Saturation field of competing exchange on the maple-leaf lattice with the diameters of its hexagons, J = (0.4, 0.5, 0.8, −1)

Spins 1/2 sit on the infinite maple-leaf lattice with the diameters of its hexagons. Its 2D cell has six sites (A1 to A6), and A4(1,1) is A4 shifted by (1,1) cells. Each cell's 18 bonds form four symmetry classes:
class 1, J₁ = 0.4: A1–A3, A1–A6, A2–A4, A2–A5, A3–A6, A4–A5 (making triangles)
class 2, J₂ = 0.5: A1–A2, A3–A4(1,1), A5–A6(0,−1) (making dimers)
class 3, J₃ = 0.8: A1–A4(1,1), A1–A5, A2–A3(−1,−1), A2–A6, A3–A5(0,1), A4–A6(0,−1) (making hexagons)
class 4, J₄ = −1: A1–A2(1,0), A3–A4(1,2), A5–A6(1,0) (diameters, making dimers)
H = Σ J Sᵢ·Sⱼ − h Σ Sᶻᵢ counts each bond once, with ħ = 1. Bound h*, the least h at which the fully polarized state is a ground state.

Bounds are rounded outwards (lower ones down, upper ones up). Gaps come from the printed bounds.

Let p₁, p₂, p₃, p₄ average the singlet projector Π = 1/4 − S·S by class, and n average ν = 1/2 − Sᶻ. A cell's energy exceeds the polarized state's by −2.4 p₁ − 1.5 p₂ − 4.8 p₃ + 3p₄ + 6hn. Since 0 ≤ Πᵢⱼ ≤ νᵢ + νⱼ, and the antiferromagnetic couplings sum to 2.9 at A1, h* ≤ 2.9.

Give a magnon, or one flipped spin, the amplitudes u = −3, −3, 1, 1, 5, 5 on A1, A2, A3, A4, A5, A6, changing sign with each step along the second axis. A bond's Π is then (Δu)²/2, and by class Σ(Δu)² is 4 × 4² + 2 × 8² = 192, 2² + 10² = 104, 2 × 2² + 2 × 6² + 2 × 8² = 208 and 0. So h* ≥ (0.4 × 192 + 0.5 × 104 + 0.8 × 208)/(2 × 70) = 369/175 > 2.108.

A search for compact bound states of two, three or four magnons found none that beats one magnon.

Spread the coefficients of −2.4 p₁ − 1.5 p₂ − 4.8 p₃ + 3p₄ + 6hn over a cluster to make an operator W, perhaps with added terms whose weights cancel over equivalent places. If W ≥ 0, then summing its symmetry copies shows that no state lies below the polarized one, so h* ≤ h. Here are three of 46 clusters tried with tuned weights, each the best trade-off of bound and simplicity in its size range:
I, a square with two of its eleven neighbours: A1, A5, A3(0,−1), A2(1,0), A6(0,−1), A4(1,0)
II, a triangle with five of its ten neighbours: A1, A2, A5, A4, A6, A3, A4(1,1), A3(0,−1)
III, A1 with its six neighbours and three further sites: A1, A4(1,1), A3, A6, A2, A5, A2(1,0), A6(1,0), A3(0,−1), A4
The table has the best h at which a search by Newton's method certified each, to 0.001, with the number of free weights in brackets.
cluster | sites | equal weights | tuned weights | added pair terms | added three-site terms | gap relative to 2.108 | seconds
I | 6 | 3.328 | 2.221 (9) | 2.221 (21) | 2.221 (37) | 5.4% | 0.5
II | 8 | 3.402 | 2.135 (16) | 2.134 (46) | 2.134 (124) | 1.2% | 0.8
III | 10 | 2.726 | 2.113 (23) | 2.109 (83) | not run | 0.047% | 0.8

At h = 2.23, number the sites of I from 1 to 6 and share out these weights evenly:
Π, class 1, total −2.4: −1.1 over 3–5; −1.3 over 4–6
Π, class 2, total −1.5: −0.7 over 2–5; −0.8 over 3–6
Π, class 3, total −4.8: −1 over 1–2; −1.8 over 2–3; −2 over 3–4
Π, class 4, total 3: 3 over 1–4
ν, total 13.38: 0.7 over 1; 2.6 over 2; 4.4 over 3; 2.7 over 4; 1.38 over 5; 1.6 over 6
With 1 to 6 flipped spins, W's lowest levels are 0.0016, 0.23, 0.88, 3.0, 5.6, 13. Interval Cholesky factorization proves W ≥ 0.0015 outside the polarized state, where it vanishes, so h* ≤ 2.23. The table's 2.221 comes from a separate certificate at that h, with the weights tuned to seven decimals.

The best upper bound is the table's entry for III with added pair terms, whose certificate isn't printed. So 2.108 ≤ h* ≤ 2.109. The two sides are only 0.001 apart.